A bulk exciton with Rashba coupling in both bands

In effective atomic units, H = ½p² + 0.75(σ_xp_y − σ_yp_x) − 0.1(τ_xp_y − τ_yp_x) − 1/r describes the relative motion at zero total momentum, with Pauli matrices σ and τ for the two carriers and no exchange. Enclose E, the lowest level with J_z = L_z + (σ_z + τ_z)/2 = 2 and even parity in z, in the 3D continuum.

Bounds are rounded outwards (lower ones down, upper ones up). Gaps and percentages come from the printed numbers.

Without the attraction, H₀ has the lowest band ½p² − √((0.85p_y)² + (0.85p_x)²). Its minimum is at |p| = 0.85, where the energy is E₀ = −0.85²/2 = −0.36125.

Absorbing the coupling into a matrix gauge field costs at most (0.7225 + 0.7225)/2, so the diamagnetic inequality gives E ≥ −0.5 − 0.7225 = −1.2225. Giving 0.185p² to the attraction puts its lowest level in this sector, n = 2, at −0.125/0.37. Then the band of H₀ − 0.185p² starts at −0.85²/1.26 = −289/504. Together, E ≥ −0.9113. From above, the trial function r e^(−λr) with nℓ, m, spin = 2p, 1, ↑↑ has ⟨H⟩ = 0.5λ² − 0.5λ, and λ = 0.5 gives E ≤ −0.125.

To prove E ≥ ε, show that H − ε has no negative eigenvalue. For a share t of the kinetic energy, write H − ε = [t(p² + λ²)/2 − 1/r] + W. The bracket is diagonal in the Sturmians, which are Coulomb functions with the common exponent λ and ⟨1/r⟩ = 1. Its entries are tλn − 1, with n = radial nodes + ℓ + 1, so only the first few are negative. If W ≥ 0, then W ≥ WP(PWP)⁻¹PW for any projector P (Aronszajn), and with P on a few Sturmians that leaves a finite matrix. For one function φ, with w = ⟨s, Wφ⟩ on each Sturmian s, the determinant changes sign, so that one negative eigenvalue is lifted, if ⟨φ, Wφ⟩ + Σw²/(tλn − 1) < 0. Sturmians left out of a table have w = 0.

Take t = 0.33, λ = 1.2 and ε = −0.78. Then the band of H₀ − 0.165p² starts at −0.85²/1.34 = −289/536. That is at least ε + tλ²/2 = −0.5424, so W ≥ 0. For the single Sturmian φ with nℓ, m, spin = 2p, 1, ↑↑,
  Wφ = [1.608/r + 0.06 + 0.75(σ_xp_y − σ_yp_x) − 0.1(τ_xp_y − τ_yp_x)]φ.
The table has each operator's element between s and φ at λ = 1. By scaling, w is their sum with the weights 0.06/1.2 = 0.05, 0.75 and −0.1, plus 1.608 for s = φ.
s (nℓ, m, spin) | overlap | σ_xp_y − σ_yp_x | τ_xp_y − τ_yp_x | w | tλn − 1 | w²/(tλn − 1)
2p, 1, ↑↑ | 2 | 0 | 0 | 1.708 | −0.208 | −14.03
3p, 1, ↑↑ | −1 | 0 | 0 | −0.05000 | 0.188 | 0.013
3d, 2, ↑↓ | 0 | 0 | −2 | 0.2000 | 0.188 | 0.2128
3d, 2, ↓↑ | 0 | −2 | 0 | −1.500 | 0.188 | 11.97
The last column and ⟨φ, Wφ⟩ = 1.708 add up to −0.13 < 0. That lifts the bracket's only negative entry, so E ≥ −0.78.

Now P takes all Sturmians with n ≤ N. The upper bound is Rayleigh–Ritz's in the same shells, with its own λ, and both are checked in interval arithmetic.
N | functions | λ | t | lower | upper | gap/binding | seconds, given λ
2 | 1 | 1.2 | 0.33 | −0.78 | −0.12 | 2.4 | 0.008
3 | 4 | 1.2 | 0.274 | −0.698 | −0.54 | 0.56 | 0.009
4 | 9 | 1.2 | 0.25 | −0.666 | −0.610 | 0.20 | 0.008
6 | 25 | 1.2 | 0.236 | −0.6440 | −0.6385 | 0.020 | 0.01
8 | 49 | 1.2 | 0.235 | −0.64175 | −0.64130 | 0.0016 | 0.02
11 | 100 | 1.2 | 0.235 | −0.6415680 | −0.6415594 | 3.1e-5 | 0.03
15 | 196 | 1.2 | 0.23 | −0.641564836 | −0.641564801 | 1.2e-7 | 0.04
The binding energy obeys 0.280314801 ≤ E₀ − E ≤ 0.280314836, and relative gaps use its lower end. The earlier lower bounds fall short of the best upper one by 207% (diamagnetic inequality), 96.2% (shared kinetic energy) and 49% (one-function projection).

Perturbation theory from −1/8 adds −1.145 (ℓ = 2) at second order. Its total, −1.270, is below the best lower bound by 224% of the binding energy.

Keeping only the lowest angular momenta, at N = 11 and the same λ, with t searched afresh:
max ℓ | its weight in ψ at N = 15 (uncertified) | lower | upper
1 | 0.3538 | −0.78 | −0.12
2 | 0.4372 | −0.695 | −0.558
3 | 0.1621 | −0.662 | −0.623
4 | 0.0328 | −0.6472 | −0.6355
5 | 0.0107 | −0.6431 | −0.6401

The best Ritz function's moments (uncertified), with the first trial's in brackets, are ⟨1/r⟩ ≈ 0.408 (0.250), ⟨r⟩ ≈ 2.94 (5.00), ⟨σ_xp_y − σ_yp_x⟩ ≈ −1.04 (0), ⟨τ_xp_y − τ_yp_x⟩ ≈ 0.926 (0), ⟨σ_z⟩ ≈ 0.0827 (1.00) and ⟨σ·τ⟩ ≈ −0.807 (1.00).

Varying a factor on the coupling:
factor | E₀ | binding at least | at most
0.3 | −0.03251 | 0.16433 | 0.16434
0.7 | −0.1770 | 0.23285 | 0.23286
1 | −0.36125 | 0.28031 | 0.28032
1.4 | −0.7081 | 0.33837 | 0.33838

The sector's lowest level of H + g(σ_xp_y − σ_yp_x) is concave in g, and its slope is the mean ⟨σ_xp_y − σ_yp_x⟩. So the chords between lower bounds at ±g and E ≤ −0.641564801 enclose that mean.
g | lower at g | lower at −g | mean ≥ | ≤
0.2 | −0.868807031 | −0.451459126 | −1.14 | −0.95
0.02 | −0.662612908 | −0.620888038 | −1.053 | −1.033
0.002 | −0.643652931 | −0.639480454 | −1.0441 | −1.0421